Two-sided bounds on the π ionization energies of psoralen

Psoralen, C₁₁H₆O₃, has the SMILES O=c1ccc2cc3ccoc3cc2o1, whose order numbers its heavy atoms. It is held planar, with these (y, z) in Å: O1 (1.30, 4.32), C2 (0.67, 3.29), C3 (−0.79, 3.17), C4 (−1.40, 1.96), C5 (−0.63, 0.74), C6 (−1.22, −0.54), C7 (−0.40, −1.66), C8 (−0.60, −3.10), C9 (0.64, −3.65), O10 (1.63, −2.69), C11 (1.00, −1.48), C12 (1.63, −0.25), C13 (0.78, 0.86), O14 (1.38, 2.09). Hydrogens lie on the outer bisectors, with C–H = 1.09 Å. Ĥ is the Coulomb Hamiltonian of 8 of its 16 valence π electrons (88 electrons in all are frozen) in 8 orbitals: π₅² π₆² π₇² π₈² of Hartree–Fock (RHF) in 6-31G, and the lowest 4 of the 6 virtual π combinations closest to the STO-3G space. Its rounded integrals define a finite-basis problem, not the continuum one. Energies are in eV, with totals counted from E(RHF) = −644.341 Eh. The Fock levels are π₅ −11.96 (20% each on C4 and C7), π₆ −11.36 (22% on C12), π₇ −9.06 (21% on C6), π₈ −8.55, π₉ 3.21 (23% on C4), π₁₀ 4.57 (26% on C13), π₁₁ 6.07 (24% on C2) and π₁₂ 7.64 (28% on C8). Percentages are uncertified weights of orbitals on atoms and, below, of vectors in excitations i → a of the RHF determinant (only the largest are listed).

ψ is the lowest of 1764 ¹A′ states (in Cs). Bound the vertical ionization energies I₁ ≤ I₂ ≤ …, counted within each symmetry, to ²A″ states of C₁₁H₆O₃⁺ in the same orbitals, with trial spaces of up to n + 1 holes and n particles (1h, 2h1p, …) and sharp floors under higher levels. Bounds are rounded outwards. Widths are taken from the printed bounds; other table entries, intermediate steps and diagnostics use unrounded values.

As exceptions, the intervals for I + ε and comparisons between bounds come from the printed numbers. In the tables, the Ritz value θ₁ is an upper bound, and so is rounded up.

A converged Temple bound fixes ψ's energy at −1.5188. Counted from there, Ritz values θ_j are upper bounds on I_j. Let W be the Gram matrix of their residuals, with W₁₁ = σ₁². Let β_m be level m + 1, rounded down after an untimed diagonalization and proved by a Cholesky factorization, so that I_(m+1) ≥ β_m. If θ_m < β_m, the eigenvalues of the m×m matrix θ_j δ_jk − W_jk/√((β_m − θ_j)(β_m − θ_k)) are lower bounds on I₁ to I_m (Lehmann; Temple for m = 1).

²A″ has 2352 states, beginning with 90% π₈ hole, 90% π₇ hole, 84% π₆ hole and 84% π₅ hole, and β₁ = 9.08, β₂ = 11.01 and β₃ = 11.68. The bare π₈ hole has θ = 8.551 + 1.519, and 19% of its variance is from 2h1p terms; its largest part is 5.3% π₆² π₈ → π₁₂². At 3h2p, θ₁ = 8.682, θ₂ = 9.156, W₁₁ = 2.273, W₂₂ = 2.345 and |W₁₂| = 0.1345. Temple gives I₁ ≥ 8.682 − 2.273/(9.08 − 8.682) ≈ 2.97. For m = 2 the diagonal is 8.682 − 2.273/2.328 = 7.71 and 9.156 − 2.345/1.854 = 7.89, and the coupling 0.1345/√(2.328×1.854) = 0.0647, so I₁ ≥ 7.68 and I₂ ≥ 7.91.
space | size | ms | θ₁ | σ₁ | I₁ ≥ (m = 1) | I₁ ≥ (m = 2) | I₁ ≥ (m = 3) | I₂ without β₁ | I₃ without β₂
1h | 4 | 9 | 10.07 | 5.10 | – | −51.63 | – | [−17.58, 10.58] | ≤ 12.89
2h1p | 68 | 6 | 9.63 | 4.45 | – | −13.27 | – | [−4.55, 10.12] | ≤ 12.10
3h2p | 412 | 13 | 8.69 | 1.51 | 2.97 | 7.68 | 5.34 | [7.91, 9.16] | [8.24, 11.13]
4h3p | 1176 | 140 | 8.65 | 1.06 | 6.05 | 8.15 | 8.25 | [8.67, 9.12] | [9.11, 11.05]
5h4p | 1940 | 620 | 8.615 | 0.200 | 8.528 | 8.597 | 8.600 | [9.068, 9.085] | [10.928, 11.016]
6h5p | 2284 | 960 | 8.6135 | 0.110 | 8.5877 | 8.6084 | 8.6095 | [9.0794, 9.0840] | [10.993, 11.015]
At 4h3p, m = 3 is 6.5 times as tight as Temple.

The best bounds, including those from β, compare with Koopmans' theorem (ε is the Fock level, as rounded) as follows, for the distinct tabulated levels enclosed to within 2 eV:
state | largest part | I | width/I | Koopmans' −ε | I + ε
1 ²A″ | 90% π₈ hole | [8.6095, 8.6135] | 0.046% | 8.55 | [0.0595, 0.0635]
2 ²A″ | 90% π₇ hole | [9.08, 9.0840] | 0.044% | 9.06 | [0.0200, 0.0240]
3 ²A″ | 84% π₆ hole | [11.01, 11.015] | 0.045% | 11.36 | [−0.350, −0.345]